Bose–Hubbard model on the honeycomb lattice at fixed chemical potential: moment bootstrap

Each site of the infinite honeycomb lattice holds any number of bosons, n = b†b. A site has 3 neighbours.
H = −Σ_⟨ij⟩ (b_i†b_j + h.c.) + 8 Σ n_i(n_i − 1) − 8 Σ n_i.
Bound e, the lowest energy per site over all particle numbers.

Bounds and proved ranges are rounded outwards (lower ends down, upper ends up). Gaps come from the rounded bounds.

For a first lower bound, dropping (b_i − b_j)†(b_i − b_j) ≥ 0 from every bond leaves 8n(n − 1) − 11n on each site. For n = 0, 1, 2, … this convex function starts 0, −11, −6, 15, so e ≥ −11.

Trial states give the upper bounds −8.033 from a mean-field product with ⟨n⟩ = 1.02 and |⟨b⟩| = 0.44; −8.186 from a product of clusters of 4 sites. A pair gas starts from n = 1 everywhere, with energy −8. Exciting a bond to the normalized first-order correction to its two sites costs Δ = 16, with matrix element τ = 2. Let ψ be the square root of a distribution that excites disjoint bonds with weight y² each, y = 0.12. As ψ ≥ 0 and no off-diagonal element of H is positive, other hops can be dropped, and a bond that is excited with probability w adds at most w(Δ − 2τ/y). The monomer–dimer recursion gives w ≥ 0.01344. With 3/2 bonds per site that adds at most −0.349, so e ≤ −8.349.

The bootstrap works with the moments of a large periodic lattice's ground state, which stays a ground state when averaged over the space group, complex conjugation and the global phase. Let 1 be a neighbour of site 0, and average over the choices. Then
e = −8⟨n⟩ + 8⟨b†²b²⟩ − 3⟨b₀†b₁⟩.
Minimizing this under constraints that the ground state obeys gives a lower bound. For any operators O, the matrix ⟨O†O′⟩ is positive (positivity), and ⟨[H, O]⟩ = 0 (stationarity). As no O can lower the energy, the matrix G(O, O′) = ½⟨O†[H, O′] + O′†[H, O]⟩ is positive too (stability). For example,
G(b, b) = 8⟨n⟩ − 16⟨b†²b²⟩ + 3⟨b₀†b₁⟩
G(b†, b†) = −8 + 24⟨n⟩ + 16⟨b†²b²⟩ − 3⟨b₀†b₁⟩
G(n, n) = 3⟨b₀†b₁⟩
G(b², b²) = −32⟨b†³b³⟩ + 6⟨b₀†²b₀b₁⟩
G(b†b², b†b²) = −8⟨b†²b²⟩ − 40⟨b†³b³⟩ − 16⟨b†⁴b⁴⟩ + 6⟨b₀†²b₀b₁⟩ + 3⟨b₀†³b₀²b₁⟩
G(b†², b†²) = 192⟨n⟩ + 192⟨b†²b²⟩ + 32⟨b†³b³⟩ − 12⟨b₀†b₁⟩ − 6⟨b₀†²b₀b₁⟩
G(b, b†b²) = −8⟨b†²b²⟩ − 16⟨b†³b³⟩ + 3⟨b₀†²b₀b₁⟩

The first rung is positivity for the operators 1, b₀², b₀³, and b, b† and n on site 0 and its 3 neighbours. Later rungs add stationarity and stability, which grow with the moments in use, and these groups of operators with their adjoints (not counting any that the first rung has):
hops (24 operators): b_i†b_j, n_j on bonds with an end within one step
far (30 operators): b within three steps
two-step (18 operators): b_i†b_k for two-step paths that contain site 0
cubics (104 operators): b_i, n_i b_i, n_i b_j, b_i†b_j² on the hops' bonds
pairs (37 operators): b_i², b_i b_j there
quartics (55 operators): b_i†²b_i², b_i†²b_i b_j, n_i n_j there
integers: ⟨O†(n₀ − m)(n₀ − m − 1)O′⟩ is positive, for m = 0…3 and O of degree 2 or less
Each dual certificate is checked in interval arithmetic. Its residual is controlled by a priori bounds ⟨b†ᵏbᵏ⟩ ≤ 1.7, 1.2, 0.35, 0.18, … for k = 1, 2, …, which follow from G(bᵏ, bᵏ) ≥ 0.

Each row keeps the earlier constraints. Where there was a choice, the first column shows the gap that each candidate would leave, and the best was taken. Gaps to −8.349 are relative to the size of the best trial state's retained hopping energy, which is 0.672.
gap if added | added | moments | largest matrix | e ≥ | gap | seconds (other candidates excluded)
– | first rung | 7 | 5 | −11.282 | 436% | 0.02
– | stationarity and stability | 11 | 5 | −11.282 | 436% | 0.03
hops 53%, far 436%, two-step 274%, cubics 85%, pairs 436%, quartics 311%, integers 394% | hops | 111 | 29 | −8.708 | 53% | 0.1
far 53%, two-step 33%, cubics 42%, pairs 51%, quartics 25%, integers 53% | quartics | 316 | 84 | −8.517 | 25% | 0.6
far 25%, two-step 18%, cubics 16%, pairs 25%, integers 22% | cubics | 1182 | 84 | −8.458 | 16% | 5
far 14%, two-step 11%, pairs 16%, integers 15% | two-step | 1360 | 102 | −8.425 | 11% | 8
far 10%, pairs 11%, integers 9.8% | integers | 1450 | 102 | −8.415 | 9.8% | 10
far 8.6%, pairs 9.7% | far | 1560 | 102 | −8.407 | 8.6% | 12
– | pairs | 1641 | 102 | −8.406 | 8.5% | 13
The last rung has 117 stationarity equations. Its gap is 50% without stability, 33%* without quartics, 15% without hops, 14% without cubics, 13% without two-step, 9.8% without integers, 9.7% without far, 8.9% without stationarity and 8.6% without pairs. An asterisk means that the solver stalled short of the optimum, and the entry is the best that was certified with those constraints or some of them.

Some optimal moments of the first and last rungs follow. They are uncertified, and quantities at an optimum use their unrounded values. Extremizing a moment on the last rung, with the energy held below the best trial state's, proves a range for it. A dash marks a first-rung moment that isn't in e, or a range that wasn't calculated.
moment | first rung | last rung | proved range
⟨n⟩ | 1.187 | 1.005 | 0.987 to 1.042
⟨b†²b²⟩ | 0.223 | 0.069 | 0.040 to 0.140
⟨b₀†b₁⟩ | 1.19 | 0.31 | 0.22 to 0.40
⟨n₀n₁⟩ | – | 0.991 | –
⟨b†³b³⟩ | – | 0.001 | –
At the last optimum, G(b, b†b²)² ≤ G(b, b) G(b†b², b†b²) reads 0.0634² ≤ 7.85 × 0.434. The bounds leave open whether the density is exactly 1. In all, −8.406 ≤ e ≤ −8.349. Fitted to the last rung's moments, the operator A ≈ b₀ + 8.14n₀b₀ − 1.02 Σ_j b_j − 0.024n₀ Σ_j b_j − 1.06 Σ_j n_j b_j has ⟨A†A⟩ = 0.083 before rounding, against 1.0 for its first term alone, so its square is a nearly tight constraint.

With stationarity, stability, hops, quartics and cubics added, at other chemical potentials:
coefficient of Σ n | e ≥ | trial state's e | ⟨n⟩
0 | −1.13 | −0.95 | 0.45 to 0.79
−4 | −4.51 | −4.34 | 0.85 to 1.03
−12 | −12.91 | −12.57 | 1.04 to 1.49
−16 | −18.76 | −18.24 | 1.36 to 1.84